Moment hierarchy for a compass-type model on the simple cubic lattice with third-neighbour bonds, K = (1, 1)

Spins 1/2 with Pauli matrices σ = (X, Y, Z) sit on the infinite simple cubic lattice with third-neighbour bonds. Its 3D cell has one site (A), and A(1,0,0) is A shifted by (1,0,0) cells. Each cell's seven bonds form two symmetry classes:
class 1, K₁ = 1: x-bonds A–A(1,0,0), A–A(0,1,0), A–A(0,0,1) (first neighbours, making a connected net)
class 2, K₂ = 1: y-bonds A–A(1,1,1), A–A(1,1,−1), A–A(1,−1,1), A–A(1,−1,−1) (third neighbours, making separate nets)
H = Σ K σᵞᵢσᵞⱼ counts each bond once. Here γ is the bond's own axis. Bound the ground-state energy per site, e.

Bounds and proved ranges are rounded outwards (lower ends down, upper ends up), and a tiny safety margin can shift even round values. Gaps and percentages come from the printed numbers.

Let k₁, k₂ be the means of ⟨σᵞσᵞ⟩ over each class. Then e = 3k₁ + 4k₂. Squares give a first bound. Products are symmetrized, so that anticommuting strings cancel, and a string outside H is bounded by ±1.
Call A site 0 and A(1,0,0), A(−1,0,0), A(0,1,0), A(0,−1,0), A(0,0,1), A(0,0,−1), A(1,1,1), A(1,1,−1), A(1,−1,1), A(1,−1,−1), A(−1,1,1), A(−1,1,−1), A(−1,−1,1), A(−1,−1,−1) sites 1 to 14, with T₁ = X₀X₁+X₀X₂+X₀X₃+X₀X₄+X₀X₅+X₀X₆ and T₂ = Y₀Y₇+Y₀Y₈+Y₀Y₉+Y₀Y₁₀+Y₀Y₁₁+Y₀Y₁₂+Y₀Y₁₃+Y₀Y₁₄. For V = 10 + T₁ + T₂,
  0 ≤ V² = 100 + 20T₁ + 20T₂ + T₁² + 2T₁T₂ + T₂².
On average T₁ = 6k₁, T₂ = 8k₂, T₁² ≤ 36, T₁T₂ = 0 and T₂² ≤ 64, so 120k₁ + 160k₂ ≥ −200.
Multiplying by 0.025 gives e ≥ −5.0000.

Any state bounds e from above. These repeat a unit along the given cell vectors, perhaps with commuting or disjoint gates on top, so that interval arithmetic can evaluate them on the infinite lattice.
optimized unit | repeated by | e ≤
two unentangled spins | (1,0,0) (0,1,0) (0,0,2) | −4 + 10⁻⁶
two spins with 14 commuting gates exp(−iθSᶻSᶻ), one a bond, in local axes | (1,0,0) (0,1,0) (0,0,2) | −4.0928
one 16-site cluster | (2,−2,0) (1,1,2) (1,1,−2) | −4.0517
one 16-site cluster joined by four 4-site gates | (2,−2,0) (1,1,2) (1,1,−2) | −4.0604

The matrix ⟨P†Q⟩ over any list of operators is positive semidefinite in every state. A ground state averaged over symmetries keeps its energy, so entries can be equated under translations and 48 point operations, and many vanish or coincide by spin symmetries and time reversal. Optimizing over the remaining entries, or moments, is a semidefinite program, whose dual certificate is verified in interval arithmetic. The list is centred on A, with 1 included, and reach is the sum of an operator's sites' distances from the centre, in bonds. For example, with A, A(1,0,0), A(1,1,1), A(−1,0,0) as sites 0 to 3, the matrix's real part includes
P \ Q | X₀ | X₁ | X₃ | iZ₀Y₂
X₀ | 1 | k₁ | k₁ | k₂
X₁ | k₁ | 1 | ⟨X₁X₃⟩ | 0
X₃ | k₁ | ⟨X₁X₃⟩ | 1 | 0
iZ₀Y₂ | k₂ | 0 | 0 | 1

rung | operators added (how many) | moments | e ≥ | relative gap to −4.0928 | uncertified k₁, k₂ | seconds
1 | X, Y, Z to reach 1 (45); H's own bond strings to reach 1 (14) | 15 | −5.0001 | 22% | −0.60, −0.80 | <0.1
2 | X, Y, Z to reach 3 (705); H's own bond strings to reach 3 (196) | 283 | −5.0001 | 22% | −0.60, −0.80 | 2
3 | other Pauli strings on bonds to reach 1 (112) | 358 | −4.1124 | 0.48% | −0.09, −0.96 | 3
4 | other Pauli strings on bonds to reach 3 (1568) | 1420 | −4.1087 | 0.39% | −0.08, −0.97 | 17

Starting from rung 3's −4.1124, each group of operators is either dropped or extended by one shell:
operators | e ≥ if dropped | next reach (how many) | moments | e ≥ if extended
X, Y, Z | −4.2816 | not run | – | –
H's own bond strings | −4.1124 | not run | – | –
other Pauli strings on bonds | −5.0001 | 3 (1568) | 1420 | −4.1087
Dropping other Pauli strings on bonds costs most, 0.8877 or 4529% of that rung's gap.

Rung 4 raises the −5.0000 worked out above to −4.1087, with a separate certificate that isn't printed. So −4.1087 ≤ e ≤ −4.0928, which is 0.0928 to 0.1087 below the unentangled state's −4. Diagonalizing 15 sites with periods (2,0,−1) (1,0,2) (0,3,0) gives an uncertified −1.7407, which the upper bound rules out for the infinite lattice. Minimizing and maximizing a mean under rung 3 and e ≤ −4.0928 bounds it too.
symmetry-averaged mean | rung 4, uncertified | best trial state | proved range
k₁ | −0.080 | −0.061 | −0.141 to −0.046
k₂ | −0.967 | −0.977 | −0.989 to −0.917

At other values of K₂, rung 3 and a state with commuting gates, its repeating unit and angles chosen afresh for each row, give these bounds, beside the rung's uncertified means:
K₂ | e ≥ | e ≤ | relative gap | k₁ | k₂
0.25 | −3.0116 | −3.0104 | 0.040% | −1.00 | −0.02
0.5 | −3.0500 | −3.0414 | 0.28% | −0.98 | −0.06
0.75 | −3.2073 | −3.0924 | 3.7% | −0.44 | −0.63
1.25 | −5.0861 | −5.0745 | 0.23% | −0.06 | −0.98
1.5 | −6.0704 | −6.0622 | 0.14% | −0.05 | −0.99
2 | −8.0519 | −8.0467 | 0.065% | −0.04 | −0.99